Local energies for a lattice exciton on a graph of six sites and seven bonds

The bonds ⟨ij⟩ are 1–2, 1–3, 2–4, 3–5, 3–6, 4–5, 4–6. An electron hops with amplitude −t and a hole with −t′. They have energy U on the same site and V on bonded sites. Enclose the lowest eigenvalue E₀ for
  (a) t = 1; t′ = 4; U = −12; V = −1
  (b) t = 2 on 1–2, 3 on 1–3, 2–4 and 1 elsewhere; t′ = 2 on 1–2, 1–3, 2–4 and 3 elsewhere; U = −6; V = −2

Bounds are rounded outwards (lower ones down, upper ones up). Percentages come from the rounded numbers as printed.

(a) Let ψ depend on the particles' sites, in the order named. No off-diagonal element is positive, so by Perron–Frobenius some ground state is nonnegative and has every symmetry. Up to the site permutations (5 6) and (1 2)(3 4), the amplitudes (with their weights) are ψ₁ on [1,1] (2), ψ₂ on [1,2] (2), ψ₃ on [1,3] (2), ψ₄ on [1,4] (2), ψ₅ on [1,5] (4), ψ₆ on [3,1] (2), ψ₇ on [3,2] (2), ψ₈ on [3,3] (2), ψ₉ on [3,4] (2), ψ₁₀ on [3,5] (4), ψ₁₁ on [5,1] (4), ψ₁₂ on [5,3] (4), ψ₁₃ on [5,5] (2), ψ₁₄ on [5,6] (2). The weight w counts the configurations that share an amplitude. H is symmetric for the squared norm Σ wψ², and ⟨H⟩ = Σ wψ(Hψ)/Σ wψ². On the amplitudes, H acts as
  (Hψ)₁ = −12ψ₁ − 5ψ₂ − 4ψ₃ − ψ₆
  (Hψ)₂ = −5ψ₁ − ψ₂ − 4ψ₄ − ψ₇
  (Hψ)₃ = −4ψ₁ − ψ₃ − ψ₄ − 8ψ₅ − ψ₈
  (Hψ)₄ = −4ψ₂ − ψ₃ − 8ψ₅ − ψ₉
  (Hψ)₅ = −4ψ₃ − 4ψ₄ − ψ₅ − ψ₁₀
  (Hψ)₆ = −ψ₁ − ψ₆ − 4ψ₇ − 4ψ₈ − 2ψ₁₁
  (Hψ)₇ = −ψ₂ − 4ψ₆ − 4ψ₉ − 2ψ₁₁
  (Hψ)₈ = −ψ₃ − 4ψ₆ − 12ψ₈ − 8ψ₁₀ − 2ψ₁₂
  (Hψ)₉ = −ψ₄ − 4ψ₇ − 8ψ₁₀ − 2ψ₁₂
  (Hψ)₁₀ = −ψ₅ − 4ψ₈ − 4ψ₉ − ψ₁₀ − ψ₁₃ − ψ₁₄
  (Hψ)₁₁ = −ψ₆ − ψ₇ − 4ψ₁₁ − 4ψ₁₂
  (Hψ)₁₂ = −ψ₈ − ψ₉ − 4ψ₁₁ − ψ₁₂ − 4ψ₁₃ − 4ψ₁₄
  (Hψ)₁₃ = −2ψ₁₀ − 8ψ₁₂ − 12ψ₁₃
  (Hψ)₁₄ = −2ψ₁₀ − 8ψ₁₂
The row sums are −22, −11, −15, −14, −10, −12, −11, −27, −15, −12, −10, −15, −22, −10, so E₀ ≥ −27 (Gershgorin).

For any positive ψ, the lowest level is a weighted average of the entry-by-entry ratios Hψ/ψ, as the overlap of ψ with that nonnegative ground state shows. So the least ratio is a lower bound (Barta), while ⟨H⟩ is an upper bound. ψ = (3, 2, 2, 2, 2, 2, 2, 5, 2, 2, 1, 2, 3, 2) gives Hψ = (−56, −27, −37, −28, −20, −35, −20, −90, −30, −37, −16, −33, −56, −20), with ratios of about −18.67, −13.5, −18.5, −14, −10, −17.5, −10, −18, −15, −18.5, −16, −16.5, −18.67, −10. The least gives E₀ ≥ −56/3 ≥ −18.6667, and ⟨H⟩ = (−336 − 108 − 148 − 112 − 160 − 140 − 80 − 900 − 120 − 296 − 64 − 264 − 336 − 80)/(18 + 8 + 8 + 8 + 16 + 8 + 8 + 50 + 8 + 16 + 4 + 16 + 18 + 8) = −1572/97 ≤ −16.2061.

ψ = (9, 4, 5, 3, 3, 7, 4, 20, 6, 8, 3, 7, 13, 5) gives Hψ = (−155, −65, −88, −51, −43, −118, −62, −351, −97, −133, −51, −117, −228, −72), with ratios of about −17.22, −16.25, −17.6, −17, −14.33, −16.86, −15.5, −17.55, −16.17, −16.625, −17, −16.71, −17.54, −14.4. The least gives E₀ ≥ −88/5 = −17.6, and ⟨H⟩ = (−2790 − 520 − 880 − 306 − 516 − 1652 − 496 − 14040 − 1164 − 4256 − 612 − 3276 − 5928 − 720)/(162 + 32 + 50 + 18 + 36 + 98 + 32 + 800 + 72 + 256 + 36 + 196 + 338 + 50) = −9289/544 ≤ −17.0753.

Hence −17.6 ≤ E₀ ≤ −17.0753, a gap of 10% of the trial energy's depth below the best unsymmetrized configuration (at −12). Numerically (uncertified) E₀ ≈ −17.1216, so the lower bound has 91% of the slack.

(b) Now
  (Hψ)₁ = −6ψ₁ − 4ψ₂ − 2ψ₃ − 3ψ₆
  (Hψ)₂ = −4ψ₁ − 2ψ₂ − 2ψ₄ − 3ψ₇
  (Hψ)₃ = −2ψ₁ − 2ψ₃ − 2ψ₄ − 6ψ₅ − 3ψ₈
  (Hψ)₄ = −2ψ₂ − 2ψ₃ − 6ψ₅ − 3ψ₉
  (Hψ)₅ = −3ψ₃ − 3ψ₄ − 2ψ₅ − 3ψ₁₀
  (Hψ)₆ = −3ψ₁ − 2ψ₆ − 2ψ₇ − 2ψ₈ − 2ψ₁₁
  (Hψ)₇ = −3ψ₂ − 2ψ₆ − 2ψ₉ − 2ψ₁₁
  (Hψ)₈ = −3ψ₃ − 2ψ₆ − 6ψ₈ − 6ψ₁₀ − 2ψ₁₂
  (Hψ)₉ = −3ψ₄ − 2ψ₇ − 6ψ₁₀ − 2ψ₁₂
  (Hψ)₁₀ = −3ψ₅ − 3ψ₈ − 3ψ₉ − 2ψ₁₀ − ψ₁₃ − ψ₁₄
  (Hψ)₁₁ = −ψ₆ − ψ₇ − 2ψ₁₁ − 2ψ₁₂
  (Hψ)₁₂ = −ψ₈ − ψ₉ − 2ψ₁₁ − 2ψ₁₂ − 3ψ₁₃ − 3ψ₁₄
  (Hψ)₁₃ = −2ψ₁₀ − 6ψ₁₂ − 6ψ₁₃
  (Hψ)₁₄ = −2ψ₁₀ − 6ψ₁₂
The row sums are −15, −11, −15, −13, −11, −11, −9, −19, −13, −13, −6, −12, −14, −8, so E₀ ≥ −19.

ψ = (3, 2, 4, 3, 3, 3, 2, 6, 3, 4, 1, 3, 4, 2) gives Hψ = (−43, −28, −56, −39, −39, −33, −20, −84, −43, −50, −13, −35, −50, −26), with ratios of about −14.33, −14, −14, −13, −13, −11, −10, −14, −14.33, −12.5, −13, −11.67, −12.5, −13. The least gives E₀ ≥ −43/3 ≥ −14.3334, and ⟨H⟩ = (−258 − 112 − 448 − 234 − 468 − 198 − 80 − 1008 − 258 − 800 − 52 − 420 − 400 − 104)/(18 + 8 + 32 + 18 + 36 + 18 + 8 + 72 + 18 + 64 + 4 + 36 + 32 + 8) = −1210/93 ≤ −13.0107.

ψ = (12, 8, 15, 11, 10, 9, 6, 20, 10, 12, 3, 7, 9, 5) gives Hψ = (−161, −104, −196, −136, −134, −112, −68, −269, −131, −158, −35, −92, −120, −66), with ratios of about −13.42, −13, −13.07, −12.36, −13.4, −12.44, −11.33, −13.45, −13.1, −13.17, −11.67, −13.14, −13.33, −13.2. The least gives E₀ ≥ −13.45, and ⟨H⟩ = (−3864 − 1664 − 5880 − 2992 − 5360 − 2016 − 816 − 10760 − 2620 − 7584 − 420 − 2576 − 2160 − 660)/(288 + 128 + 450 + 242 + 400 + 162 + 72 + 800 + 200 + 576 + 36 + 196 + 162 + 50) ≤ −13.1238.

Hence −13.45 ≤ E₀ ≤ −13.1238, a gap of 4.6% of the trial energy's depth below the best unsymmetrized configuration (at −6). Numerically E₀ ≈ −13.1433, so the lower bound has 94% of the slack.